Testing whether energies add for a quadratic-plus-quartic potential in three dimensions

A particle in three dimensions has H = −∇² + V with V = r⁴ + 9r² (ħ²/2m = 1). E₀ is its lowest energy with angular momentum ℓ = 1. Writing ψ = rYf(r), with Y a spherical harmonic, makes f a radial function in 5 dimensions, with ∇²f = f″ + 4f′/r and weight r⁴. Let e₁ and e₂ be the corresponding energies with V replaced by V₁ = 9r² and by V₂ = r⁴. Prove or refute the claim E₀ ≥ e₁ + e₂.

Bounds are rounded outwards (lower ones down, upper ones up). Percentages and bounds on e₁ + e₂ come from the rounded numbers as printed.

Adding the two Hamiltonians counts the kinetic energy twice, so the claim is not automatic. For real W(r), integrating ‖f′ + Wf‖² by parts gives H = A†A + U, with A = d/dr + W and U = V + div W − W², where div W = W′ + 4W/r (it is enough to treat f that vanish near r = 0). As A†A ≥ 0, H ≥ inf U, and a number lies under U if the difference can be written with no negative term.

For V₁. With W = ar, U = (9 − a²)r² + 5a, and inf U is largest near a = 3.00. For W = 3r,
  div W = 15 and W² = 9r²
  U = 15
so e₁ ≥ 15.

For V₂. With W = ar, U = r⁴ − a²r² + 5a, and inf U is largest near a = 1.71. For W = 3r/2,
  div W = 15/2 and W² = 9r²/4
  U = r⁴ − 9r²/4 + 15/2
  U − 399/64 = r⁴ − 9r²/4 + 81/64 = (r² − 9/8)² ≥ 0
so e₂ ≥ 399/64 > 6.23.

For V. The state f = e^(−ar²/2) has ⟨rⁿ⁺²⟩/⟨rⁿ⟩ = (n + 5)/(2a), and kinetic energy 5a/2. So ⟨H⟩ = 5a/2 + 35/(4a²) + 45/(2a), which has a minimum near a = 3.33, and a = 3 gives E₀ ≤ 15/2 + 35/36 + 15/2 = 575/36 < 15.98.

So E₀ ≤ 15.98 < 21.23 ≤ e₁ + e₂, and the claim is false. Numerically (uncertified) e₁ ≈ 15.000, e₂ ≈ 7.108 and E₀ ≈ 15.866, so the sum is off by 39% of the height above the bottom of the well.